Lower bounds from smaller clusters, for charges (+2, +1, −2, −1) of masses (10, 5, 5, 1)

Four point charges move in continuous three-dimensional space, with H = Σ pᵢ²/2mᵢ + Σᵢ<ⱼ qᵢqⱼ/rᵢⱼ and ħ = 1. Particles 1 to 4 have charges +2, +1, −2, −1 and masses 10, 5, 5, 1. E is the bottom of the spectrum, at zero total momentum. Labels such as 13 name groups of particles. Bound E by splitting H.

Bounds are rounded outwards (lower ones down, upper ones up). Gaps, and percentages of them, come from the printed numbers.

If H is split into pieces, E is at least the sum of their ground energies. An attraction −g/r with kinetic energy νk²/2, where the momentum k is conjugate to the separation, has the ground energy −g²/(2ν). An isolated pair has ν = 1/mᵢ + 1/mⱼ:
attracting pairs | g | ν | energy alone
13 | 4 | 0.3 | −80/3
14 | 2 | 1.1 | −20/11
23 | 2 | 0.4 | −5
24 | 1 | 1.2 | −5/12

Drop the repulsions (12, 34) and divide each particle's kinetic energy equally among its attractions. Rounded down, the pairs get ν₁₃ = 0.15; ν₁₄ = 0.55; ν₂₃ = 0.2; ν₂₄ = 0.6, so E ≥ −½[16/0.15 + 4/0.55 + 4/0.2 + 1/0.6] ≥ −67.804. Better, particle 1 gives all to 13; 2 gives all to 23; 3 gives all to 13; 4 gives 0.67 to 14 and 0.33 to 24. Then ν₁₃ = 0.3; ν₁₄ = 0.67; ν₂₃ = 0.2; ν₂₄ = 0.33, and E ≥ −½[16/0.3 + 4/0.67 + 4/0.2 + 1/0.33] ≥ −41.167.

At zero total momentum p₁ can be eliminated, and any combination Σcₙpₙ with cⱼ − cᵢ = 1 (and c₁ = 0) is conjugate to the separation of i and j. A semidefinite program picks
k₁₃ = 0.45p₂ + p₃ + 0.34p₄, ν₁₃ = 0.293
k₁₄ = 0.05p₂ + 0.01p₃ + p₄, ν₁₄ = 0.742
k₂₃ = −0.87p₂ + 0.13p₃ − 0.21p₄, ν₂₃ = 0.304
k₂₄ = −0.11p₂ + 0.89p₄, ν₂₄ = 0.383
To three decimals, Σνk² is 0.296p₂² + 0.298p₃² + 1.093p₄² + 0.196p₂·p₃ + 0.2p₂·p₄ + 0.197p₃·p₄, and twice the kinetic energy is 0.3p₂² + 0.3p₃² + 1.1p₄² + 0.2p₂·p₃ + 0.2p₂·p₄ + 0.2p₃·p₄. Unrounded, the latter minus the former is positive semidefinite. So E ≥ −½[16/0.293 + 4/0.742 + 4/0.304 + 1/0.383] ≥ −37.884.

A triple can also keep part of a repulsion. Each takes a positive part of the kinetic form, which fixes its three ν (rounded here, with their shares of the isolated values; the rest of each is spent in triples that lack that pair). Its energy is at least inf (hφ)/φ for its Hamiltonian h and any φ > 0 (Barta). Here log φ is a polynomial of 255 terms in compactified distances, and Bernstein expansions verify the infimum. With optimized shares:
134: potential −1.92/r₁₃ − 1.98/r₁₄ + 1.98/r₃₄, with ν₁₃ = 0.1440 (48%), ν₁₄ = 0.1924 (17%), ν₃₄ = 0.1110 (9.3%). Its pair 13 alone would have −12.80, and the triple is above −12.8567.
234: potential −0.02/r₂₃ − 0.52/r₂₄ + 0.02/r₃₄, with ν₂₃ = 0.03772 (9.4%), ν₂₄ = 0.62400 (52%), ν₃₄ = 0.42413 (35%). Its pair 24 alone would have −0.2167, and the triple is above −0.2176.
123: potential −2.08/r₁₃ − 1.98/r₂₃ + 1.98/r₁₂, with ν₁₃ = 0.1560 (52%), ν₂₃ = 0.2338 (58%), ν₁₂ = 0.0525 (18%). Its pair 13 alone would have −13.87, and the triple is above −13.8981.
124: potential −0.02/r₁₄ − 0.48/r₂₄ + 0.02/r₁₂, with ν₁₄ = 0.4310 (39%), ν₂₄ = 0.5760 (48%), ν₁₂ = 0.0175 (5.8%). Its pair 24 alone would have −0.2000, and the triple is above −0.2005.
So E ≥ −12.8567 − 0.2176 − 13.8981 − 0.2005 ≥ −27.173.

From above, the separately calculated fragments 13 + 24 give E ≤ −27.083, which 200 correlated Gaussians don't improve. Relative to that energy:
pieces | E ≥ | gap | seconds
pairs, equal shares | −67.804 | 150% | –
pairs, tuned shares | −41.167 | 52% | –
pairs, mixed momenta | −37.884 | 40% | 0.04
triples | −27.173 | 0.33% | 71
Thus −27.173 ≤ E ≤ −27.083, from the row for triples. Triples close 99% of the gap that pairs leave.

The rest is uncertified. The triples' own trial energies add up to −27.083, so all of their gap could come from bounding them, and not from the splitting. With the repulsions dropped, the best triples would give about −37.2. The last column is the loss, relative to |E|, of the best splitting without that triple and its copies.
triple | loss without it
134 | 7.1%
234 | under 0.5%
123 | 24%
124 | under 0.5%